Random isotopes in a harmonic honeycomb lattice: the zero-point energy

Atoms of mass 1 on the infinite honeycomb lattice have one displacement x each. A site has 3 neighbours. A bond costs ½K(x_i − x_j)², with K = 1. Independently, with probability 1/2, each atom has its mass multiplied by 1/4.
Bound the quantum ground-state energy per atom, e, with ħ = 1.

Bounds and ranges, including those in percent, are rounded outwards (lower ends down, upper ends up). Gaps and other percentages come from the printed bounds.

Let ξ = 1 or 4 be the factor on an atom's inverse mass, so that ξ_k = ⟨ξᵏ⟩ = 5/2, 17/2, 65/2, 257/2, 1025/2. With D the force-constant matrix in mass-weighted coordinates, e = ½ tr √D per atom. This is 0.81782 to 0.81786 if every ξ = 1, and 1.63564 to 1.63571 if every ξ = 4. It is jointly concave in the ξ's and, as a trace norm, jointly convex in their square roots. By Jensen's inequality, the uniform crystal with ξ = 5/2 gives e ≤ 1.2932, and that with ξ = 9/4 = ⟨√ξ⟩² gives e ≥ 1.2267. The latter is also the energy of two pure domains, up to rounding.

At most μ₀ = 1 mode per atom can have ω > 0. The moments μ_k = tr Dᵏ per atom are sums over closed walks on the atoms. Staying has the weight 3/m, and stepping along a bond −K/m. Using one atom j times brings a factor ξ_j:
μ₁ = 3ξ₁ = 15/2
μ₂ = 9ξ₂ + 3ξ₁² = 381/4
μ₃ = 27ξ₃ + 27ξ₁ξ₂ = 5805/4
μ₄ = 81ξ₄ + 108ξ₁ξ₃ + 57ξ₂² + 12ξ₁²ξ₂ = 95757/4
μ₅ = 243ξ₅ + 405ξ₁ξ₄ + 450ξ₂ξ₃ + 90ξ₁²ξ₃ + 90ξ₁ξ₂² = 1653975/4

Now 2e sums ω over the modes, and μ_k sums ω²ᵏ. By Hölder's inequality, e ≤ ½√(μ₀μ₁) ≤ 1.3694 and e ≥ ½√(μ₁³/μ₂) ≥ 1.0522. Polynomials that are nonnegative for ω ≥ 0 and have no odd power beyond ω, summed over the modes, do better:
(ω − 1.5)²(ω − 4)²(ω² + 11ω + 36.25) = ω⁶ − 42.5ω⁴ + 841.5625ω² − 1996.5ω + 1305 ≥ 0, so 3993e ≤ 1305μ₀ + 841.5625μ₁ − 42.5μ₂ + μ₃, or e ≤ 1.2572.
ω(ω − 3)²(ω − 4)²(61ω³ + 854ω² + 4309ω + 8232) = 61ω⁸ − 3194ω⁶ + 64621ω⁴ − 762480ω² + 1185408ω ≥ 0, so 2370816e ≥ 762480μ₁ − 64621μ₂ + 3194μ₃ − 61μ₄, or e ≥ 1.1550.

Such polynomials with n double roots need the moments up to μ_2n, and the best roots are Gauss nodes. The moments are exact, from an expansion in the fluctuations of ξ with the listed number of terms.
n | μ_2n/μ_(2n−1) | terms | e ≥ | e ≤ | gap/upper bound | seconds from n − 1 to n
2 | 16.5 | 60 | 1.169 | 1.256 | 6.9% | 0.003
3 | 17.8 | 274 | 1.206 | 1.241 | 2.8% | 0.003
4 | 18.6 | 1154 | 1.2181 | 1.2360 | 1.4% | 0.006
5 | 19.2 | 4670 | 1.2236 | 1.2341 | 0.85% | 0.01
6 | 19.5 | 18406 | 1.2265 | 1.2331 | 0.54% | 0.05
8 | 20.1 | 273066 | 1.2290 | 1.2322 | 0.26% | 1
10 | 20.4 | 3934320 | 1.23018 | 1.23189 | 0.14% | 21
In all, 1.23018 ≤ e ≤ 1.23189.

The random mixture lies 0.2% to 0.5% above two pure domains, so zero-point motion strictly favours demixing. At other probabilities, with n = 9 or the domains for the lower bound:
probability | μ₁ | μ₂ | e ≥ | e ≤ | excess over domains
0.1 | 3.9 | 27.57 | 0.89960 (domains) | 0.90180 | at most 0.25%
0.25 | 5.25 | 51.9375 | 1.02383 | 1.02630 | 0.1% to 0.4%
0.75 | 9.75 | 141.9375 | 1.43351 | 1.43532 | 0.1% to 0.3%
0.9 | 11.1 | 171.57 | 1.55463 | 1.55604 | 0.04% to 0.15%